⁵⁴Co in the f7/2–p3/2–p1/2–f5/2 shell model with a surface delta force

⁵⁴Co is modelled as seven protons and seven neutrons outside an inert ⁴⁰Ca core, in the finite basis of the orbits 0f7/2, 1p3/2, 1p1/2 and 0f5/2 at ε = 0, 2.1, 4 and 6.5 MeV. They interact only through the surface delta force −4πA δ(Ω₁₂), with all radial integrals set to 1 and A = 0.5 MeV. Bound the ground-state energy E, the lowest of 4.2×10⁸ levels.

After allowing for any numerical error, bounds are rounded outwards (lower ones down, upper ones up). Gaps come from the printed numbers, and each set of other percentages is rounded to sum to 100%, counting any unlisted rest.

Some diagonal elements of the interaction V, in MeV:
f7/2–f7/2, J = 0…7: −2.00, −1.05, −0.48, −0.49, −0.23, −0.47, −0.12, −0.82
f7/2–p3/2, J = 2…5: −0.69, −0.76, −0.06, −1.33 (T = 0) and −1.03, 0, −0.32, 0 (T = 1)
p3/2–p3/2, J = 0…3: −1.00, −0.60, −0.20, −0.60
Between J = 0 pairs in f7/2, p3/2, p1/2, f5/2, V ≈ [−2.00, −1.41, −1.00, −1.73; −1.41, −1.00, −0.71, −1.22; −1.00, −0.71, −0.50, −0.87; −1.73, −1.22, −0.87, −1.50].

Average over all determinants of protons (f7/2)⁷, neutrons (f7/2)⁷. Pair counts times means of the unrounded V, isospin 0 then 1, are 27.5625·(−0.66667) + 63.4375·(−0.28571) for f7/2–f7/2. With Σε = 0, this centroid gives E ≤ −36.49.

H is the sum over 91 pairs of V + (ε₁ + ε₂)/13, whose lowest eigenvalues, with their (J, T), are at least −4.609 (0, 1), −4.586 (1, 0), −3.061 (3, 0) and −2.941 (2, 1). So E ≥ 91·(−4.609) ≥ −419.42. By Yang's bound one pair state holds at most 14·28/(2·40) = 49/10 pairs, so filling the multiplets gives E ≥ (147/10)·(−4.609) + (147/10)·(−4.586) + (343/10)·(−3.061) + (273/10)·(−2.941) ≥ −320.45.

Minimizing ⟨H⟩ over two-body density matrices that obey necessary conditions gives a lower bound. Coupled to good angular momentum, the matrix has 195 entries. D, Q and G require ⟨O†O⟩ ≥ 0 for O = aa, a†a† and a†a, and T1 and T2 require ⟨O†O + OO†⟩ ≥ 0 for a†a†a† and a†a†a, in blocks labelled by the rank and isospin of O. Where a row's optimum clearly violates a block not yet imposed, one is named.
conditions | blocks, largest size | E ≥ | gap | violated eigenvalue | time
D | 14, 8 | −419.34 | 5457% | G(1, 0): −4.9 | 40 ms
DQ | 28, 8 | −419.34 | 5457% | G(1, 0): −4.9 | 80 ms
DG | 30, 13 | −62.65 | 280% | T2(5/2, 1/2): −0.22 | 0.1 s
DQG | 44, 13 | −62.65 | 280% | T2(5/2, 1/2): −0.22 | 0.2 s
+T1 | 63, 61 | −62.29 | 274% | T2(5/2, 1/2): −0.14 | 2 s
+T2 | 84, 183 | −55.85 | 181% | – | 32 s
From above, Hartree–Fock (0.6 s) gives −43.38. So −55.85 ≤ E ≤ −43.38 MeV, with the lower bound from the +T2 row, whose own certificate isn't printed. Gaps to that upper bound are shares of 6.89 MeV, the trial state's gain below the centroid, and include that state's own error.

In the trial state, the DQG certificate's squares make up its gap of 19.27 MeV (G 97%, D 3%). Of its 16 G blocks, these matter most. Listed, from unrounded values, are the lowest eigenvalue at the DQ optimum, the MeV lost if the block is dropped, its squares' value in the trial state, and the main transitions in its leading square.
block | eigenvalue | loss | value | transitions
(2, 1) | −1.27 | 12 | 2.09 | 24% p3/2→f7/2, 16% f5/2→p1/2, 13% f5/2→f7/2
(1, 0) | −4.91 | 11 | 2.14 | 43% f5/2→f5/2, 34% f5/2→f7/2, 6% p1/2→p3/2
(0, 1) | 1.47 | 10 | 0.02 | 40% f7/2→f7/2, 38% f5/2→f5/2, 15% p3/2→p3/2
(3, 0) | −4.91 | 9.4 | 2.32 | 19% p1/2→f7/2, 14% p3/2→p3/2, 13% f5/2→f7/2
(1, 1) | −1.36 | 6.9 | 1.25 | 46% f5/2→f7/2, 20% f7/2→f7/2, 8% f5/2→f5/2
(3, 1) | −1.36 | 5.0 | 2.72 | 20% p1/2→f7/2, 16% f7/2→f7/2, 15% f5/2→f7/2
(2, 0) | −4.59 | 3.5 | 1.37 | 34% f5/2→f7/2, 13% f5/2→p3/2, 9% p3/2→f7/2
(4, 1) | −1.27 | 2.7 | 1.23 | 33% f5/2→p3/2, 23% f5/2→f7/2, 21% p1/2→f7/2

The orbits' occupations (uncertified), and the number of pairs in the fullest J = 0 isotriplet, with I the total spin:
optimum | f7/2 | p3/2 | p1/2 | f5/2 | pairs | ⟨I²⟩
DQ | 6.55 | 2.86 | 1.27 | 3.32 | 91.00 | −1726.2
DQG | 7.67 | 2.96 | 1.43 | 1.94 | 3.76 | 0.03
+T1 | 7.85 | 2.72 | 1.40 | 2.03 | 3.82 | 0.3
+T2 | 9.39 | 2.59 | 0.94 | 1.08 | 2.83 | 5.0
Hartree–Fock | 8.50 | 2.54 | 1.68 | 1.28 | 1.11 | 67.3

With ⟨H⟩ ≤ −43.37 (just above the upper bound) added, the last rung proves that the lowest state has, on average, 4.37 to 13.81 nucleons in f7/2, 0.00 to 6.97 in p3/2, 0.00 to 3.78 in p1/2 and 0.00 to 4.51 in f5/2. So f7/2 holds at least 0.19 fewer than the 14 of simple filling.